Weighted clusters for the spin-1/2 XY model on the simplex-decorated CdSO₄ net, J = (1, 1, 1, 1, 1), Δ = 0

Spins 1/2 sit on the infinite CdSO₄ net with every site replaced by a fully connected group of sites, one for each of its bonds. Its 3D cell has eight sites (A1 to A4, B1 to B4), and A2(1,0,0) is A2 shifted by (1,0,0) cells. Each cell's 16 bonds form five symmetry classes:
class 1, J₁ = 1: A1–B1, A1–B2, A2–B1, A2–B2, A3–B3, A3–B4, A4–B3, A4–B4 (making squares)
class 2, J₂ = 1: A1–A2, A3–A4 (making dimers)
class 3, J₃ = 1: B1–B2, B3–B4 (making dimers)
class 4, J₄ = 1: A1–A2(1,0,0), A3–A4(0,−1,0) (making dimers)
class 5, J₅ = 1: B1–B3, B2–B4(0,0,1) (making dimers)
H = Σ J (SˣᵢSˣⱼ + SʸᵢSʸⱼ + Δ SᶻᵢSᶻⱼ) counts each bond once, with Δ = 0 and ħ = 1. Bound the ground-state energy per site, e.

Bounds are rounded outwards (lower ones down, upper ones up), and a tiny safety margin can shift even round values. Unless stated otherwise, gaps and percentages come from the printed numbers.

Let t₁, t₂, t₃, t₄, t₅ be the means of ⟨SˣSˣ + SʸSʸ⟩ over each class and z₁, z₂, z₃, z₄, z₅ those of ⟨SᶻSᶻ⟩ over each class. Then e = t₁ + 0.25 t₂ + 0.25 t₃ + 0.25 t₄ + 0.25 t₅. One bond splits by its total Sᶻ, with levels −0.5, 0.5, 0. Term by term, e ≥ −2 × 0.5 = −1.0000.

Any state bounds e from above. These repeat a unit along the given cell vectors, perhaps with commuting or disjoint gates on top, so that interval arithmetic can evaluate them on the infinite lattice.
optimized unit | repeated by | e ≤
eight unentangled spins | (1,0,0) (0,1,0) (0,0,1) | −0.25 + 10⁻⁶
eight spins with 16 commuting gates exp(−iθSᶻSᶻ), one a bond, in local axes | (1,0,0) (0,1,0) (0,0,1) | −0.3131
one 16-site cluster | (1,0,0) (0,2,0) (0,1,−1) | −0.3053
one 16-site cluster joined by four 4-site gates | (1,1,0) (1,−1,0) (0,0,1) | −0.3242

For Anderson's cluster bound, spread one cell's total couplings, 8 for t₁, 2 for t₂, 2 for t₃, 2 for t₄, 2 for t₅, 0 for z₁, 0 for z₂, 0 for z₃, 0 for z₄ and 0 for z₅, over the matching terms in a cluster, to make an operator W. Averaged over its symmetry copies, ⟨W⟩ = 8e in the ground state, so e ≥ λ/8 for its lowest eigenvalue λ. The weights can be tuned, and other terms added with weights that cancel over equivalent places, since neither changes that average. These are five of 38 clusters tried with tuned weights, each the best trade-off of bound and simplicity in its size range, except IV, picked as a weaker contrast:
I, a tetrahedron with its four neighbours: A1, A2, B1, B2, A1(−1,0,0), A2(1,0,0), B3, B4(0,0,1)
II, A1 with its four neighbours and five further sites: A1, A2(1,0,0), A2, A1(1,0,0), B1, B2, B1(1,0,0), B2(1,0,0), B3, B4(0,0,1)
III, A1 with its four neighbours and six further sites: A1, A2(1,0,0), A2, A1(−1,0,0), A1(1,0,0), B1, B2, B1(1,0,0), B2(1,0,0), B3, B4(0,0,1)
IV, a tetrahedron with its four neighbours and four further sites: A1, A2, B1, B2, A1(−1,0,0), A2(1,0,0), B3, B4(0,0,1), B1(1,0,0), B1(−1,0,0), B2(1,0,0), B2(−1,0,0)
V, a tetrahedron with its four neighbours and six further sites: A1, A2, B1, B2, A1(−1,0,0), A2(1,0,0), B3, B4(0,0,1), A1(1,0,0), A2(−1,0,0), B1(1,0,0), B1(−1,0,0), B2(1,0,0), B2(−1,0,0)

The table has certified lower bounds on e, with the number of free weights in brackets. The gap is from a row's best bound to the best trial state's energy, relative to that energy's magnitude, 0.3242.
cluster | sites | bonds by class | equal weights | tuned weights | added pair terms | added four-site terms | gap | seconds
I | 8 | 4+1+1+2+2 | −0.3746 | none free | none free | none free | 16% | 0.2
II | 10 | 8+2+2+1+2 | −0.3856 | −0.3643 (10) | −0.3640 (18) | not run | 12% | 0.5
III | 11 | 8+2+2+2+2 | −0.3871 | −0.3627 (12) | −0.3613 (26) | not run | 11% | 0.9
IV | 12 | 8+1+3+2+2 | −0.4226 | −0.3709 (4) | −0.3707 (6) | not run | 14% | 0.9
V | 14 | 12+3+3+2+2 | −0.3902 | −0.3611 (8) | −0.3601 (14) | not run | 11% | 8
On V, tuned weights close 44% of the gap from −0.3902 and added pair terms 1.5%. The 11 sites of III beat the 12 of IV by 0.0094.

Number the sites of V from 1 to 14. Each row's terms share its weight evenly.
for | terms | equal weight | mean in a ground state of that W | tuned weight
t₁ | 1–3, 1–4, 2–3, 2–4 | 8/3 | −0.039 | 5.99
t₁ | 5–12, 5–14, 6–11, 6–13 | 8/3 | −0.112 | 1.43
t₁ | 9–11, 9–13, 10–12, 10–14 | 8/3 | −0.167 | 0.58
t₂ | 1–2 | 2/3 | −0.245 | 1.17
t₂ | 5–10, 6–9 | 4/3 | −0.112 | 0.83
t₃ | 3–4 | 2/3 | −0.116 | 1.77
t₃ | 11–13, 12–14 | 4/3 | −0.167 | 0.23
t₄ | 1–6, 2–5 | 2 | −0.355 | 2
t₅ | 3–7, 4–8 | 2 | −0.475 | 2
z₁ | 1–3, 1–4, 2–3, 2–4 | 0 | −0.006 | −0.12
z₁ | 5–12, 5–14, 6–11, 6–13 | 0 | −0.038 | 0.18
z₁ | 9–11, 9–13, 10–12, 10–14 | 0 | −0.083 | −0.06
z₂ | 1–2 | 0 | −0.071 | −0.09
z₂ | 5–10, 6–9 | 0 | −0.038 | 0.09
z₃ | 3–4 | 0 | −0.018 | 0.03
z₃ | 11–13, 12–14 | 0 | −0.083 | −0.03
z₄ | 1–6, 2–5 | 0 | −0.126 | 0
z₅ | 3–7, 4–8 | 0 | −0.226 | 0
Equal weights let t₁ be −0.167 on 9–11 but −0.039 on the equivalent 1–3. Tuning gives these two terms the weights 0.15 and 1.5, and both means become −0.077 in a mixture of the tuned W's lowest states. For total Sᶻ = 0, 1, 2, 3, 4, W's lowest levels are −2.8900, −2.8873, −2.8809, −2.8747, −2.4982, and no other sector goes below the least of them. With these rounded weights, interval Cholesky factorization proves W ≥ −2.8901, so e ≥ −0.3613. The table's −0.3611 comes from a separate certificate, with the weights tuned to seven decimals.

That optimum still tells apart operators that the lattice makes equivalent. Added terms equalize the sets (a) and (b) in turn, each the best of up to four tried, using two of the six further free weights.
set | added terms | mean just before its turn | weight
(a) | SˣSˣ + SʸSʸ on 1–12, 1–14, 2–11, 2–13 | −0.054 | −0.156
(a) | SˣSˣ + SʸSʸ on 3–9, 3–10, 4–9, 4–10 | −0.0004 | 0.156
(b) | Sᶻ₁Sᶻ₁₂, Sᶻ₁Sᶻ₁₄, Sᶻ₂Sᶻ₁₁, Sᶻ₂Sᶻ₁₃ | −0.016 | −0.132
(b) | Sᶻ₃Sᶻ₉, Sᶻ₄Sᶻ₉, Sᶻ₃Sᶻ₁₀, Sᶻ₄Sᶻ₁₀ | 0.0004 | 0.132
The 18 earlier weights are now 5.99, 1.473, 0.537, 1.276, 0.724, 1.759, 0.241, 2, 2, −0.16, 0.211, −0.051, −0.123, 0.123, 0.027, −0.027, 0, 0. With this rounding, W ≥ −2.8821, so e ≥ −0.3603, a gain of 0.001. With unrounded weights, the two steps bring 75% and 25% of the gain. The table's −0.3601 comes from a separate certificate, with all 14 free weights tuned to seven decimals.

The best lower bound is the table's entry for V with added pair terms, whose certificate isn't printed. So −0.3601 ≤ e ≤ −0.3242, which is 0.0742 to 0.1101 below the unentangled state's −0.25. Diagonalizing 16 sites with periods (1,1,0) (1,−1,0) (0,0,1) gives an uncertified −0.3596.
uncertified mean | optimum of cluster V | best trial state | difference × coefficient in e
t₁ | −0.0891 | −0.0451 | 0.0440
t₂ | −0.1409 | −0.2324 | −0.0229
t₃ | −0.1657 | −0.2305 | −0.0162
t₄ | −0.3732 | −0.3272 | 0.0115
t₅ | −0.4041 | −0.3264 | 0.0194
z₁ | −0.0257 | −0.0158 | 0.0000
z₂ | −0.0396 | −0.0629 | 0.0000
z₃ | −0.0530 | −0.0634 | 0.0000
z₄ | −0.1402 | −0.1079 | 0.0000
z₅ | −0.1647 | −0.1076 | 0.0000
The last column adds up to 0.0358, which differs from cluster V's gap of 0.0359 owing to rounding.

Retuning cluster III, without added terms, at other values of Δ gives these bounds, beside some of its uncertified means:
Δ | e ≥ | z₁ | z₂ | z₃ | z₄ | z₅
−0.6 | −0.3051 | 0.02 | 0.01 | 0.01 | −0.13 | −0.16
−0.4 | −0.3190 | −0.01 | −0.02 | −0.02 | −0.13 | −0.16
−0.2 | −0.3389 | −0.02 | −0.03 | −0.04 | −0.14 | −0.16
0.2 | −0.3893 | −0.03 | −0.05 | −0.06 | −0.15 | −0.17
0.4 | −0.4181 | −0.04 | −0.05 | −0.06 | −0.16 | −0.17
0.8 | −0.4810 | −0.04 | −0.06 | −0.07 | −0.17 | −0.19
Used as a trial state at another Δ, the original ground state has energy e + (z₁ + 0.25 z₂ + 0.25 z₃ + 0.25 z₄ + 0.25 z₅)(Δ), which can't be below that row's bound. Since e ≤ −0.3242, Δ = 0.8 gives z₁ + 0.25 z₂ + 0.25 z₃ + 0.25 z₄ + 0.25 z₅ ≥ (−0.4810 + 0.3242)/0.8 ≥ −0.196 and Δ = −0.6 gives z₁ + 0.25 z₂ + 0.25 z₃ + 0.25 z₄ + 0.25 z₅ ≤ (−0.3051 + 0.3242)/(−0.6) ≤ −0.031.